Building the Kantorovich potential of three electrons on 9 sites of a face-centred cubic lattice

A finite lattice model has three electrons, at most one per site. With coordinates in units of 1/√2, the sites are A (1,0,0), B (3,0,0), C (2,1,0), D (2,0,1), E (3,1,1), F (1,0,2), G (0,1,2), H (2,1,2), J (3,1,3). The Coulomb pair energy 100/r is rounded to w = 100, 71, 58, 50, 45, 38 at squared distances r² = 1, 2, 3, 4, 5, 7. The mean occupations are ρ = A 0.7, B 0.15, C 0.25, D 0.3, E 0.25, F 0.3, G 0.2, H 0.6, J 0.25. A plan is a mixture of configurations (lists of occupied sites) with these means, and V is the least mean repulsion of any plan. No quantum state with these occupations has less.

The pair energies are
   B   C   D   E   F   G   H   J
A 71 100 100  58  71  58  58  38
B    100 100 100  50  38  58  45
C        100 100  58  50  71  45
D            100 100  58 100  58
E                 58  45 100  71
F                    100 100  58
G                         71  45
H                            100

Given any potential u on the sites, call a configuration's repulsion minus its sum of u its net energy. If c is the lowest of the 84 net energies, averaging gives V ≥ c + Σ u_i ρ_i. Start from the Hartree potential Σ_{j≠i} w_ij ρ_j, rounded: u = A 157, B 198, C 221, D 251, E 215, F 211, G 171, H 191, J 166. The lowest is CFJ, with c = 161 − 221 − 211 − 166 = −437, so V ≥ −437 + 577.5 = 140.5.

If every lowest configuration has at most k electrons in a set S, but ρ(S) > k, raising u on S by δ gains δ(ρ(S) − k), until a fuller configuration ties. Each step scans many sets for an S with a large gain. It lists the configurations that are lowest, then one that ties with them soonest and its present net energy. A site written twice counts double, and is raised by 2δ.
1. S = AH has ρ = 1.3 but gets none from CFJ. ABH has 2 there, at 187 − 157 − 198 − 191 = −359, so δ = 78/2 = 39. Now u = (196, 198, 221, 251, 215, 211, 171, 230, 166), c = −437, V ≥ 191.2.
2. S = ADFGHJ has ρ = 2.35 but gets 2 from ABH, CFJ. DGJ has 3 there, at 161 − 251 − 171 − 166 = −427, so δ = 10. Now u = (206, 198, 221, 261, 215, 221, 181, 240, 176), c = −457, V ≥ 194.7.
3. S = ACEGHJ has ρ = 2.25 but gets 2 from ABH, CFJ, DGJ. CGH has 3 there, at 192 − 221 − 181 − 240 = −450, so δ = 7. Now u = (213, 198, 228, 261, 222, 221, 188, 247, 183), c = −471, V ≥ 196.45.
4. S = ADFHJ has ρ = 2.15 but gets at most 2 from ABH, CFJ, CGH, DGJ. ADH has 3 there, at 258 − 213 − 261 − 247 = −463, so δ = 8. Now u = (221, 198, 228, 269, 222, 229, 188, 255, 191), c = −487, V ≥ 197.65.
5. S = ACEGHJ has ρ = 2.25 but gets 2 from ABH, ADH, CFJ, DGJ. AEH has 3 there, at 216 − 221 − 222 − 255 = −482, so δ = 5. Now u = (226, 198, 233, 269, 227, 229, 193, 260, 196), c = −497, V ≥ 198.9.
6. S = ACG has ρ = 1.15 but gets 1 from ABH, ADH, AEH, CFJ, DGJ. CGH has 2 there, at 192 − 233 − 193 − 260 = −494, so δ = 3. Now u = (229, 198, 236, 269, 227, 229, 196, 260, 196), c = −500, V ≥ 199.35.
7. S = AFG has ρ = 1.2 but gets 1 from ABH, ADH, AEH, CFJ, CGH, DGJ. AEF has 2 there, at 187 − 229 − 227 − 229 = −498, so δ = 2. Now u = (231, 198, 236, 269, 227, 231, 198, 260, 196), c = −502, V ≥ 199.75.
8. S = AABCCDEGJ has ρ = 3.05 but gets 3 from ABH, ADH, AEF, AEH, AGH, CFJ, CGH, DGJ. ADJ has 4 there, at 196 − 231 − 269 − 196 = −500, so δ = 2. Now u = (235, 200, 240, 271, 229, 231, 200, 260, 198), c = −508, V ≥ 199.85.

The lowest configurations can now be mixed into ρ, and such a plan attains the bound:
probability | configuration | repulsion | sum of u
0.2 | ADH | 100 + 58 + 100 = 258 | 766
0.15 | ABH | 71 + 58 + 58 = 187 | 695
0.15 | AEF | 58 + 71 + 58 = 187 | 695
0.15 | CFJ | 58 + 45 + 58 = 161 | 669
0.1 | AEH | 58 + 58 + 100 = 216 | 724
0.1 | CGH | 50 + 71 + 71 = 192 | 700
0.05 | ADJ | 100 + 38 + 58 = 196 | 704
0.05 | AGH | 58 + 58 + 71 = 187 | 695
0.05 | DGJ | 58 + 58 + 45 = 161 | 669
Hence V = 0.2·258 + 0.15·187 + 0.15·187 + 0.15·161 + 0.1·216 + 0.1·192 + 0.05·196 + 0.05·187 + 0.05·161 = 199.85, which is 89.14 below the mean field, Σ_{i<j} w_ij ρ_i ρ_j ≈ 288.99. Relative to that 89.14, the gap was 67% initially, 5.8% after step 2, 2.5% after step 4, 0.56% after step 6 and 0.11% after step 7.